Order of two Bloch levels at X in a tetragonal lattice with space group P4̄2m

A particle in the infinite continuum has H = −∇² + V, with

V = −0.3 C₁ − 0.6 C₂ + 0.2 C₃ + 0.6 C₄
C₁ = cos x + cos y
C₂ = cos x cos y
C₃ = cos x cos z + cos y cos z
C₄ = sin x sin y sin z

The coordinates are the phases bᵢ·r of the cell's reciprocal basis, so ∇² = ∂x² + ∂y² + 1.5∂z², with energies in units of ħ²b₁²/2m. Reciprocal vectors G = (h, j, l) have integer entries, and |G|² = h² + j² + 1.5l².

At Bloch vector k = (1/2, 0, 0), sector A is even under (x, y, z) → (x, −y, −z), and odd under (−x, −y, z). Sector B is even under (−x, −y, z) and (−x, y, −z). Bound their lowest levels, E_A and E_B, and Δ = E_B − E_A.

Bounds are rounded outwards (lower ones down, upper ones up). Percentages, and bounds on Δ for this V, come from the printed numbers.

Term by term V ≥ −(0.3×2 + 0.6×1 + 0.2×2 + 0.6×1) = −2.2, and subdividing the cell proves V ≥ v = −1.61.

Sector A has symmetrized waves of kinetic energy 0.25, 1.25, 1.75, …, of which 18 are needed.

function | kinetic energy t | mean square
f₁ = sin(x/2) | 0.25 | 1/2
f₂ = sin(x/2) cos y | 1.25 | 1/4
f₃ = sin(x/2) cos z | 1.75 | 1/4
f₄ = sin(3x/2) | 2.25 | 1/2
f₅ = cos(x/2) sin y sin z | 2.75 | 1/8
f₆ = sin(x/2) cos y cos z | 2.75 | 1/8
f₇ = sin(3x/2) cos y | 3.25 | 1/4
f₈ = sin(3x/2) cos z | 3.75 | 1/4
f₉ = sin(x/2) cos 2y | 4.25 | 1/4
f₁₀ = cos(3x/2) sin y sin z | 4.75 | 1/8
f₁₁ = cos(x/2) sin 2y sin z | 5.75 | 1/8
f₁₂ = sin(5x/2) | 6.25 | 1/2
f₁₃ = sin(3x/2) cos 2y | 6.25 | 1/4
f₁₄ = sin(5x/2) cos y | 7.25 | 1/4
f₁₅ = sin(3x/2) cos 2y cos z | 7.75 | 1/8
f₁₆ = sin(5x/2) cos y cos z | 8.75 | 1/8
f₁₇ = sin(5x/2) cos 2y | 10.25 | 1/4
f₁₈ = cos(5x/2) sin 2y sin z | 11.75 | 1/8

C₁f₁ = −(1/2) f₁ + f₂ + (1/2) f₄
C₂f₁ = −(1/2) f₂ + (1/2) f₇
C₃f₁ = −(1/2) f₃ + f₆ + (1/2) f₈
C₄f₁ = (1/2) f₅ − (1/2) f₁₀
Vf₁ = 0.15 f₁ − 0.1 f₃ − 0.15 f₄ + 0.3 f₅ + 0.2 f₆ − 0.3 f₇ + 0.1 f₈ − 0.3 f₁₀
C₁f₇ = (1/2) f₂ + (1/2) f₄ + (1/2) f₁₃ + (1/2) f₁₄
C₂f₇ = (1/4) f₁ + (1/4) f₉ + (1/4) f₁₂ + (1/4) f₁₇
C₃f₇ = (1/2) f₆ + (1/2) f₈ + (1/2) f₁₅ + (1/2) f₁₆
C₄f₇ = (1/4) f₁₁ − (1/4) f₁₈
Vf₇ = −0.15 f₁ − 0.15 f₂ − 0.15 f₄ + 0.1 f₆ + 0.1 f₈ − 0.15 f₉ + 0.15 f₁₁ − 0.15 f₁₂ − 0.15 f₁₃ − 0.15 f₁₄ + 0.1 f₁₅ + 0.1 f₁₆ − 0.15 f₁₇ − 0.15 f₁₈

So f₁ has energy θ = 0.25 + 0.15 = 0.4, and squared couplings (after normalization) w₃ = 0.1²/2 = 0.005, w₄ = 0.15² = 0.0225, w₅ = 0.3²/4 = 0.0225, w₆ = 0.2²/4 = 0.01, w₇ = 0.3²/2 = 0.045, w₈ = 0.1²/2 = 0.005 and w₁₀ = 0.3²/4 = 0.0225. Orthogonal to f₁ and f₇, H ≥ t + v ≥ 1.25 − 1.61 = −0.36. So E = −0.367 is a lower bound if the Schur complement of H − E on f₁ and f₇ is nonnegative. Each other function lowers that by at most the product of its couplings over t + v − E, which leaves 1/2 × [[a, b], [b, c]], with
a = 0.767 − 0.005/0.507 − 0.0225/1.007 − 0.0325/1.507 − 0.005/2.507 − 0.0225/3.507 ≥ 0.7048
c = 1.8085 − 0.01125/0.007 − 0.0225/1.007 − 0.0025/1.507 − 0.005/2.507 − 0.01125/3.007 − 0.005625/4.507 − 0.03375/5.007 − 0.01125/6.007 − 0.0025/6.507 − 0.0025/7.507 − 0.01125/9.007 − 0.005625/10.507 ≥ 0.1592
|b| = |−0.15 − 0.0225/1.007 − 0.005/1.507 − 0.005/2.507| ≤ 0.1777
As a > 0 and ac ≥ b², E_A ≥ −0.367. From above, f₁ + u f₇ has energy (0.4 − 0.3 u + 1.625 u²)/(1 + 0.5 u²), and u = 0.1 gives E_A ≤ 0.385.

Sector B starts at t = 0.25, 1.25, 1.75, …, of which 15 are needed.

function | t | mean square
g₁ = cos(x/2) | 0.25 | 1/2
g₂ = cos(x/2) cos y | 1.25 | 1/4
g₃ = cos(x/2) cos z | 1.75 | 1/4
g₄ = cos(3x/2) | 2.25 | 1/2
g₅ = cos(x/2) cos y cos z | 2.75 | 1/8
g₆ = sin(x/2) sin y sin z | 2.75 | 1/8
g₇ = cos(3x/2) cos y | 3.25 | 1/4
g₈ = cos(3x/2) cos z | 3.75 | 1/4
g₉ = cos(x/2) cos 2y | 4.25 | 1/4
g₁₀ = cos(3x/2) cos y cos z | 4.75 | 1/8
g₁₁ = sin(3x/2) sin y sin z | 4.75 | 1/8
g₁₂ = cos(x/2) cos 2y cos z | 5.75 | 1/8
g₁₃ = sin(x/2) sin 2y sin z | 5.75 | 1/8
g₁₄ = cos(3x/2) cos 2y | 6.25 | 1/4
g₁₅ = sin(3x/2) sin 2y sin z | 7.75 | 1/8

C₁g₁ = (1/2) g₁ + g₂ + (1/2) g₄
C₂g₁ = (1/2) g₂ + (1/2) g₇
C₃g₁ = (1/2) g₃ + g₅ + (1/2) g₈
C₄g₁ = (1/2) g₆ + (1/2) g₁₁
Vg₁ = −0.15 g₁ − 0.6 g₂ + 0.1 g₃ − 0.15 g₄ + 0.2 g₅ + 0.3 g₆ − 0.3 g₇ + 0.1 g₈ + 0.3 g₁₁
C₁g₂ = (1/2) g₁ + (1/2) g₂ + (1/2) g₇ + (1/2) g₉
C₂g₂ = (1/4) g₁ + (1/4) g₄ + (1/4) g₉ + (1/4) g₁₄
C₃g₂ = (1/2) g₃ + (1/2) g₅ + (1/2) g₁₀ + (1/2) g₁₂
C₄g₂ = (1/4) g₁₃ + (1/4) g₁₅
Vg₂ = −0.3 g₁ − 0.15 g₂ + 0.1 g₃ − 0.15 g₄ + 0.1 g₅ − 0.15 g₇ − 0.3 g₉ + 0.1 g₁₀ + 0.1 g₁₂ + 0.15 g₁₃ − 0.15 g₁₄ + 0.15 g₁₅

Here θ = 0.25 − 0.15 = 0.1, and w₂ = 0.6²/2 = 0.18, w₃ = 0.1²/2 = 0.005, w₄ = 0.15² = 0.0225, w₅ = 0.2²/4 = 0.01, w₆ = 0.3²/4 = 0.0225, w₇ = 0.3²/2 = 0.045, w₈ = 0.1²/2 = 0.005 and w₁₁ = 0.3²/4 = 0.0225. Keeping g₁ and g₂, with E = −0.214 below 1.75 − 1.61:
a = 0.314 − 0.005/0.354 − 0.0225/0.854 − 0.0325/1.354 − 0.045/1.854 − 0.005/2.354 − 0.0225/3.354 ≥ 0.2164
c = 0.657 − 0.005/0.354 − 0.0225/0.854 − 0.0025/1.354 − 0.01125/1.854 − 0.045/2.854 − 0.0025/3.354 − 0.008125/4.354 − 0.01125/4.854 − 0.005625/6.354 ≥ 0.587
|b| = |−0.3 − 0.005/0.354 − 0.0225/0.854 − 0.005/1.354 − 0.0225/1.854| ≤ 0.3563
As a > 0 and ac ≥ b², E_B ≥ −0.214. From above, g₁ + u g₂ has energy (0.1 − 0.6 u + 0.55 u²)/(1 + 0.5 u²), and u = 0.52 gives E_B ≤ −0.055.

So far −0.599 ≤ Δ ≤ 0.312, which leaves the order open. Now let P project on a sector's n functions of least kinetic energy, listed above or not. Ritz's upper bound ignores the rest. Schur's lower bound keeps the couplings to them, but lowers V to −1.61 among them. Aronszajn's lowers W = V + 1.61 ≥ 0 to WP(PWP)⁻¹PW, and also bounds the second level, which Temple's inequality needs.

sector | n | Ritz (upper) | Schur | Aronszajn | Temple | (upper − best lower)/splitting | time
A | 1 | 0.40 | −0.37 | −0.37 | no bound | 162% | 5 ms
A | 3 | 0.40 | 0.25 | 0.26 | −0.08 | 29% | 4 ms
A | 7 | 0.351 | 0.339 | 0.339 | 0.318 | 2.5% | 5 ms
A | 16 | 0.34382 | 0.34336 | 0.34338 | 0.34084 | 0.093% | 6 ms
A | 36 | 0.3434625 | 0.3434525 | 0.3434526 | 0.3433491 | 0.0021% | 9 ms
A | 80 | 0.34345386 | 0.34345382 | 0.34345382 | 0.34345319 | 8.4×10⁻⁶% | 16 ms
B | 1 | 0.10 | −0.64 | −0.54 | −16.07 | 135% | 4 ms
B | 3 | −0.06 | −0.21 | −0.19 | −0.32 | 27% | 4 ms
B | 7 | −0.118 | −0.138 | −0.137 | −0.167 | 4.0% | 5 ms
B | 16 | −0.13049 | −0.13146 | −0.13142 | −0.13535 | 0.20% | 6 ms
B | 36 | −0.131260 | −0.131275 | −0.131275 | −0.131388 | 0.0032% | 8 ms
B | 80 | −0.13127316 | −0.13127322 | −0.13127322 | −0.13127400 | 1.3×10⁻⁵% | 16 ms

Hence −0.47472708 ≤ Δ ≤ −0.47472698, and B is lower. Among all the levels at this k (uncertified), E_A is band 2 and E_B is band 1.

First-order perturbation theory gives Δ = −0.3. Second order gives 0.4 − 0.005/1.5 − 0.0225/2 − 0.0325/2.5 − 0.045/3 − 0.005/3.5 − 0.0225/4.5 ≈ 0.3510 for A, which is provably too high, by about 1.6% of |Δ|. For B it gives 0.1 − 0.18/1 − 0.005/1.5 − 0.0225/2 − 0.0325/2.5 − 0.045/3 − 0.005/3.5 − 0.0225/4.5 ≈ −0.1290, which is provably too high, by about 0.48% of |Δ|.

By Hellmann–Feynman, ⟨C⟩ is a level's slope in that term's amplitude. The means in the converged states are uncertified, and the last column is proved.

term | mean in f₁ | in state A | in g₁ | in state B | Δ without the term
C₁ | −1/2 | −0.35 | 1/2 | 1.12 | [−0.000001, 0.000001]
C₂ | 0 | 0.04 | 0 | 0.33 | [−0.304, −0.303]
C₃ | 0 | −0.09 | 0 | −0.20 | [−0.464, −0.463]
C₄ | 0 | −0.05 | 0 | −0.03 | [−0.482, −0.481]